Band bottom of a simple cubic array of antidots with space group P4₁32

A particle in the infinite continuum has H = −∇²/(4π²) + V. The cell is spanned by perpendicular vectors of length 1. With centres in fractional coordinates, V = 2 in balls of radius 0.15 centred at (0.05, 0.95, 0.45), (0.2, 0.2, 0.2), (0.3, 0.8, 0.7), (0.45, 0.05, 0.95), (0.55, 0.55, 0.55), (0.7, 0.3, 0.8), (0.8, 0.7, 0.3) and (0.95, 0.45, 0.05); and V = 0 elsewhere. Bound its least energy E₀.

Bounds are rounded outwards (lower ones down, upper ones up), and each term in a sum's upper bound is rounded up. Percentage widths come from the printed numbers.

The balls fill f = 8×(4π/3)×0.15³ ≈ 0.1130973 of the cell. So ⟨V⟩ ≈ 0.226195, its variance is σ² ≈ 0.4012, and 0 ≤ E₀ ≤ 0.2262. Wave vectors are listed in the reciprocal basis, so exp(2πi G·r) is periodic for integers G = (h, j, l), and |G|² = h² + j² + l². The ground state is periodic, and every wave but the constant has kinetic energy t = |G|² ≥ 1. Temple's bound is ⟨V⟩ − σ²/(1 − ⟨V⟩) ≥ −0.293, no better than min V. Capping all those t at 1 lowers H to 1 + V minus the projector on the constant. So E is a lower bound if 1 + V − E is positive, with harmonic mean at least 1. At E = 0.0773 that mean is 1/(0.1130973/2.9227 + 0.8869027/0.9227) ≈ 1.00010.

The Fourier coefficients are V(G) = V f F S, where F = 3(sin x − x cos x)/x³ at x = 2π|G| × radius, and S is the mean of exp(−2πi G·r) over the centres. Let w sum |V(G)|² over a set of equivalent G, so that by Parseval the w total σ². Among the first shells, it vanishes for (1, 0, 0), (2, 0, 0) and (3, 0, 0). Off the constant, H ≥ t, so by the Schur complement any E below 1 with Σ w/(t − E) ≤ ⟨V⟩ − E is a lower bound. Try E = 0.1448, with F and w calculated from unrounded values:

G | count | t | x | F | S | w | w/(t − 0.1448) ≤
(1, 1, 0) | 12 | 2 | 1.33 | 0.833 | −0.294i | 0.03682 | 0.01985
(1, 1, 1) | 8 | 3 | 1.63 | 0.758 | −0.415 + 0.415i | 0.08108 | 0.02840
(2, 1, 0) | 24 | 5 | 2.11 | 0.621 | −0.189 | 0.01685 | 0.00348
(2, 1, 1) | 24 | 6 | 2.31 | 0.559 | −0.173 | 0.01145 | 0.00196
(2, 2, 0) | 12 | 8 | 2.67 | 0.448 | 0.655 | 0.05274 | 0.00672
(2, 2, 1) | 24 | 9 | 2.83 | 0.398 | 0.300 + 0.300i | 0.03490 | 0.00395

The remaining 0.1674, or 42% of σ², has t ≥ 10 and adds at most 0.01699. The total, 0.08135, is under ⟨V⟩ − E ≥ 0.08139, so E₀ ≥ 0.1448, which beats 0.0773.

Now keep all waves below t = Λ, and write [g] for a function's matrix in them. Schur's bound subtracts ([V²] − [V]²)/(Λ − E) from [V]. Capping the kinetic energy at Λ replaces [V] by [1/(Λ + V − E)]⁻¹ − Λ + E, since a positive g is at least [1/g]⁻¹. Either way, E is a lower bound if t plus that matrix has no eigenvalue below E.

waves | Λ | Ritz (upper) | Schur | capped | width/(⟨V⟩ − E₀) | time
1 | 1 | 0.23 | −0.13 | 0.07 | 299% | 4 ms
19 | 3 | 0.209 | 0.096 | 0.137 | 135% | 5 ms
57 | 6 | 0.184 | 0.152 | 0.158 | 49% | 12 ms
147 | 11 | 0.1755 | 0.1663 | 0.1670 | 16% | 69 ms
389 | 21 | 0.1731 | 0.1697 | 0.1699 | 6.0% | 0.8 s
1021 | 40 | 0.1727 | 0.1712 | 0.1713 | 2.6% | 14 s

So 0.1713 ≤ E₀ ≤ 0.1727. The table's percentages take ⟨V⟩ − E₀ as 0.053495. From 147 waves on, the width falls about as Λ^−1.4. The Ritz state has kinetic energy 0.042, and 6.5% of its weight in the balls, which fill 11%.

Second-order perturbation theory has Σw/t ≈ 0.01841 + 0.02703 + 0.00337 + 0.00191 + 0.00659 + 0.00388, plus at most 0.01674. Its energy, in [0.1482, 0.1651], is provably too low.

At other strengths:

V scaled by | ⟨V⟩ | capped, one wave | E₀ from 389 waves
−1 | −0.2262 | −1.1901 | [−0.3198, −0.3127]
0.25 | 0.0565 | 0.0386 | [0.05234, 0.05261]
1 | 0.2262 | 0.0773 | [0.1699, 0.1731]
4 | 0.9048 | 0.1016 | [0.378, 0.402]